A sum of squares for a p-wave superconductor on an infinite sawtooth chain

The c are fermion operators, and n = c†c. The number of particles is free. H is the sum of h over all shifts of the site numbers by multiples of 2. Enclose the ground-state energy per cell, e₀, for
  (a) h = −n₂ + (c₂c₁ + c₃c₁ + 2c₃c₂ + c†₁c₂ + 2c†₁c₃ − 2c†₂c₃ + h.c.)
  (b) h = −n₁ + 2n₂ + (2c₂c₁ + c₃c₁ + c₃c₂ − 2c†₁c₂ − 2c†₁c₃ − c†₂c₃ + h.c.)

Bounds are rounded outwards (lower ones down, upper ones up). Percentages come from the rounded numbers as printed.

(a) The aim is to write the energy as a constant plus squares A†A, whose means cannot be negative. H is unchanged by complex conjugation and shifts. Average the ground state over the group that these generate, and write ≃ between operators that then have equal means. Then h ≃ −n₂ + 2c₂c₁ + 2c₃c₁ + 4c₃c₂ + 2c†₁c₂ + 4c†₁c₃ − 4c†₂c₃. Take
  A₁ = c₂ − 2c₃ − 2c₄ + 4c†₃ − 5c†₄ − 4c†₅
    A₁†A₁ = 57 + n₂ − 12n₃ − 21n₄ − 16n₅ + (4c₃c₂ − 5c₄c₂ − 4c₅c₂ + 18c₄c₃ + 8c₅c₃ + 8c₅c₄ − 2c†₂c₃ − 2c†₂c₄ + 24c†₃c₄ + 16c†₃c₅ − 20c†₄c₅ + h.c.) ≃ 57 − 28n₁ − 20n₂ + 36c₂c₁ + 16c₃c₁ + 24c₃c₂ − 10c₄c₂ − 8c₅c₂ + 48c†₁c₂ + 32c†₁c₃ − 44c†₂c₃ − 4c†₂c₄
  A₂ = 2c₁ − 7c₂ + 11c₃ + 3c₄ + 6c₅ + 2c†₁ − 8c†₂ − 10c†₃ + 3c†₄ + 6c†₅
    A₂†A₂ = 213 − 15n₂ + 21n₃ − (2c₂c₁ + 42c₃c₁ − 158c₃c₂ − 3c₄c₂ − 6c₅c₂ − 63c₄c₃ − 126c₅c₃ − 2c†₁c₂ − 42c†₁c₃ + 157c†₂c₃ − 3c†₂c₄ − 6c†₂c₅ − 63c†₃c₄ − 126c†₃c₅ + h.c.) ≃ 213 + 21n₁ − 15n₂ + 122c₂c₁ + 168c₃c₁ + 316c₃c₂ + 6c₄c₂ + 12c₅c₂ + 130c†₁c₂ + 336c†₁c₃ − 314c†₂c₃ + 6c†₂c₄ + 12c†₂c₅
  A₃ = 2c₁ − 2c₃ + 5c†₂ + c†₅
    A₃†A₃ = 26 + 4n₁ − 25n₂ + 4n₃ − n₅ + (10c₂c₁ + 2c₅c₁ + 10c₃c₂ − 2c₅c₃ − 4c†₁c₃ − 5c†₂c₅ + h.c.) ≃ 26 + 7n₁ − 25n₂ + 20c₂c₁ − 4c₃c₁ + 4c₅c₁ + 20c₃c₂ − 8c†₁c₃ − 10c†₂c₅
Let W = A₁†A₁ + A₂†A₂ + A₃†A₃, and compare it with the energy term by term:
operator | coefficient in W | in 90h
c†₁c₂ | 48 + 130 = 178 | 180
c†₁c₃ | 32 + 336 − 8 = 360 | 360
c†₂c₃ | −44 − 314 = −358 | −360
c₂c₁ | 36 + 122 + 20 = 178 | 180
c₃c₁ | 16 + 168 − 4 = 180 | 180
c₃c₂ | 24 + 316 + 20 = 360 | 360
n₂ | −20 − 15 − 25 = −60 | −90
c†₂c₄ | −4 + 6 = 2 | 0
c₄c₂ | −10 + 6 = −4 | 0
c₅c₂ | −8 + 12 = 4 | 0
n₁ | −28 + 21 + 7 = 0 | 0
c†₂c₅ | 12 − 10 = 2 | 0
c₅c₁ | 4 | 0
1 | 57 + 213 + 26 = 296 | 0
So 90h ≃ W − 296 − 30n₂ + 2c₂c₁ − 4c₅c₁ + 4c₄c₂ − 4c₅c₂ + 2c†₁c₂ − 2c†₂c₃ − 2c†₂c₄ − 2c†₂c₅. As ⟨W⟩ ≥ 0 and products of n's have means in [0, 1] and the other terms in [−½, ½], e₀ ≥ (−296 − 30 − 1 − 2 − 2 − 2 − 1 − 1 − 1 − 1)/90 = −337/90 ≥ −3.7445.

For an upper bound, take the state (unnormalized; a ket lists its sites' occupations, and its own creation operators stand in the order of those sites), repeated every four sites:
  3|1000⟩ + |0100⟩ + |0010⟩ + |0001⟩ − 4|1110⟩ − 2|1101⟩ − 4|1011⟩ − 2|0111⟩ on sites 4, 5, 6 and 7, with ⟨c†₅c₆⟩ = ⟨c†₆c₇⟩ = 9/52, ⟨c†₅c₇⟩ = −15/52, ⟨c₆c₅⟩ = ⟨c₇c₆⟩ = −7/26, ⟨c₇c₅⟩ = −1/13, ⟨n₆⟩ = 37/52, ⟨c†₄c₅⟩ = 11/52, ⟨c₅c₄⟩ = −3/26, ⟨n₄⟩ = 45/52
The blocks are created one after another. Between two of them, hopping and pairing have mean 0, and densities are independent. For two cells, this gives −2·(9/52) + 4·(−15/52) − 4·(11/52) = −61/26 from the hopping, 6·(−7/26) + 2·(−1/13) + 4·(−3/26) = −29/13 from the pairing and −37/52 − 45/52 = −41/26 from the site terms. So per cell ⟨h⟩ = −40/13 ≤ −3.0769.

Hence −3.7445 ≤ e₀ ≤ −3.0769, a gap of 29% of the energy that the trial state gains by hopping and pairing (2.288 per cell). A ring of 12 sites gives −3.509 (uncertified).

(b) Average as before. Then h ≃ −n₁ + 2n₂ + 4c₂c₁ + 2c₃c₁ + 2c₃c₂ − 4c†₁c₂ − 4c†₁c₃ − 2c†₂c₃. Take
  A₁ = c₁ − 4c₃ + 4c₄ + 3c₅ − c†₁ − 6c†₃ − 4c†₄ − 3c†₅
    A₁†A₁ = 62 − 20n₃ − (10c₃c₁ − 40c₄c₃ − 30c₅c₃ + 10c†₁c₃ + 40c†₃c₄ + 30c†₃c₅ + h.c.) ≃ 62 − 20n₁ + 80c₂c₁ + 40c₃c₁ − 80c†₁c₂ − 80c†₁c₃
  A₂ = 5c₂ − 2c₃ + c†₂ + 2c†₃
    A₂†A₂ = 5 + 24n₂ + (12c₃c₂ − 12c†₂c₃ + h.c.) ≃ 5 + 24n₂ + 24c₃c₂ − 24c†₂c₃
Let W = 3A₁†A₁ + 5A₂†A₂:
operator | in W | in 60h
c†₁c₂ | 3·(−80) = −240 | −240
c†₁c₃ | 3·(−80) = −240 | −240
c†₂c₃ | 5·(−24) = −120 | −120
c₂c₁ | 3·80 = 240 | 240
c₃c₁ | 3·40 = 120 | 120
c₃c₂ | 5·24 = 120 | 120
n₁ | 3·(−20) = −60 | −60
n₂ | 5·24 = 120 | 120
1 | 3·62 + 5·5 = 211 | 0
So 60h ≃ W − 211. As ⟨W⟩ ≥ 0, e₀ ≥ −211/60 ≥ −3.5167.

For an upper bound, take the state, repeated every four sites:
  5|1000⟩ + 2|0100⟩ + 5|0010⟩ + 2|0001⟩ − 3|1110⟩ − |1101⟩ − 3|1011⟩ − |0111⟩ on sites 1, 2, 3 and 4, with ⟨c†₁c₂⟩ = ⟨c†₂c₃⟩ = ⟨c†₃c₄⟩ = 1/6, ⟨c†₁c₃⟩ = 4/13, ⟨c₂c₁⟩ = ⟨c₃c₂⟩ = ⟨c₄c₃⟩ = −17/78, ⟨c₃c₁⟩ = 0, ⟨n₁⟩ = ⟨n₃⟩ = 22/39, ⟨n₂⟩ = ⟨n₄⟩ = 5/26
For two cells, this gives −10·(1/6) − 4·(4/13) = −113/39 from the hopping, 10·(−17/78) = −85/39 from the pairing and −2·(22/39) + 4·(5/26) = −14/39 from the site terms. So per cell ⟨h⟩ = −106/39 ≤ −2.7179.

Hence −3.5167 ≤ e₀ ≤ −2.7179, a gap of 31% of the energy that the trial state gains by hopping and pairing (2.538 per cell). A ring of 12 sites gives −3.463.